Si–H stretches of 2-silylpyrrole with 3 quanta

In 2-silylpyrrole (SMILES [SiH3]c1ccc[nH]1), take 3 Si–H bonds that share their Si atom, namely those of the SiH₃ group, and no other motion. With Δrᵢ a bond's extension and Morse parameters a = 1.47 Å⁻¹, let xᵢ = aᵢΔrᵢ ∈ ℝ, pᵢ = −i∂/∂xᵢ and yᵢ = 1 − exp(−xᵢ). Masses, angles and B3LYP/def2-SVP force constants, rounded, give in cm⁻¹

H = 37.4(p₁² + p₂² + p₃²) − 0.79p₁p₂ − 0.83(p₁p₃ + p₂p₃) + 32900(y₁² + y₂²) + 32600y₃² + 910y₁y₂ + 690(y₁y₃ + y₂y₃).

With eigenvalues E₀ ≤ E₁ ≤ … counted by multiplicity, enclose the cluster E₁₀ to E₁₉, in which the bonds share 3 quanta. All claims are about this model, not about experiment.

Bounds, including derived ones and the highest Ritz value, are rounded outwards (lower ones down, upper ones up), and the fraction paid for each cross term is rounded up. Percentages come from the printed numbers.

Uncoupled, the Morse levels are 2218.522(v + ½) − 37.4(v + ½)² for bonds 1, 2 and 2208.384(v + ½) − 37.4(v + ½)² for bond 3. In products of those states the cluster's diagonal energies are 9504.8 for |300⟩, |030⟩; 9656.5 for |210⟩, |120⟩; 9645.7 for |201⟩, |021⟩; 9721.6 for |111⟩; 9635.5 for |102⟩, |012⟩; 9474.0 for |003⟩. Moving one quantum gives elements such as ⟨300|H|210⟩ = 5.6, ⟨300|H|201⟩ = −1.0, ⟨210|H|201⟩ = −0.6, ⟨210|H|120⟩ = 6.5 and ⟨210|H|111⟩ = −0.8; for harmonic bonds 1 and 2 with a single quantum it would be −0.395·29.66 + 455/29.66 = 3.6, where 29.66 is √(32900/37.4). The eigenvalues of this block are the usual local-mode estimate, and are not bounds.

To count levels, pay for each cross term out of its two squares (2|ab| ≤ a² + b²). That leaves (0.977, 0.977, 0.976) of the pᵢ² terms and (0.975, 0.975, 0.978) of the yᵢ² terms, so H is at least a sum of Morse oscillators with levels 2165.276(v + ½) − 36.5398(v + ½)² for bonds 1, 2 and 2157.590(v + ½) − 36.5024(v + ½)² for bond 3. It gives E₁₀ ≥ 9251.4, which is 221 too low. But it has just 20 states with at most 3 quanta, and the lowest of the others, |004⟩, proves E₂₀ ≥ 11116.9.

That is 1394 above the highest Ritz value in those 20 products, 9722.76, so Temple's inequality, with that Ritz vector's variance, gives E₁₉ ≥ 9717.31. For the other levels it would divide by spacings inside the cluster. Lehmann's method needs only the outer gap: if (H − λ)(H − 11116.9) is negative on a j-dimensional space, then E_(20−j) > λ. The table gives the distance between Lehmann's and Ritz's bounds before rounding (but with their floating-point margins), for three levels and for the widest in the cluster, which is also given relative to the cluster's spread of 248.

quanta in the basis | functions | E₀ | E₁₀ | E₁₉ | widest | widest/spread | time
≤ 3 | 20 | 0.0011 | 3.1 | 5.3 | 5.6 | 2.3% | 60 ms
≤ 5 | 56 | 7.8×10⁻⁶ | 0.34 | 0.56 | 0.69 | 0.28% | 100 ms
≤ 7 | 120 | 2.6×10⁻⁷ | 0.0047 | 0.0055 | 0.0067 | 0.0027% | 300 ms
≤ 9 | 220 | 2.1×10⁻⁷ | 0.00012 | 9.0×10⁻⁵ | 0.00013 | 5.2×10⁻⁵% | 800 ms

The best enclosures are 3294.88732 ≤ E₀ ≤ 3294.88733 and the following. The last column is the Ritz state's weight on products with all quanta in one bond, uncertified.

level | enclosure | block's eigenvalue | which is | weight
E₁₀ | [9472.76864, 9472.76876] | 9474.02 | too high | 1.00
E₁₁ | [9503.23821, 9503.23836] | 9504.60 | too high | 1.00
E₁₂ | [9503.23867, 9503.23882] | 9504.60 | too high | 1.00
E₁₃ | [9630.71376, 9630.71386] | 9631.94 | too high | 1×10⁻⁶
E₁₄ | [9637.25705, 9637.25717] | 9638.75 | too high | 0.0001
E₁₅ | [9644.19631, 9644.19642] | 9645.41 | too high | 5×10⁻⁵
E₁₆ | [9644.31521, 9644.31532] | 9645.63 | too high | 6×10⁻⁶
E₁₇ | [9649.15387, 9649.15398] | 9650.25 | too high | 0.001
E₁₈ | [9661.59420, 9661.59432] | 9663.22 | too high | 0.001
E₁₉ | [9720.85613, 9720.85623] | 9722.20 | too high | 1×10⁻⁶

The same calculation encloses the lower clusters. The lowest 3 levels of a cluster span [13.698, 13.699] with 1 quantum, [20.333, 20.334] with 2 and [30.469, 30.471] with 3. So for these Si–H bonds the span provably grows from 1 to 3 quanta.

Gaps and ratios use the printed bounds unless stated. Intermediate decimals and uncertified values are each rounded from full precision.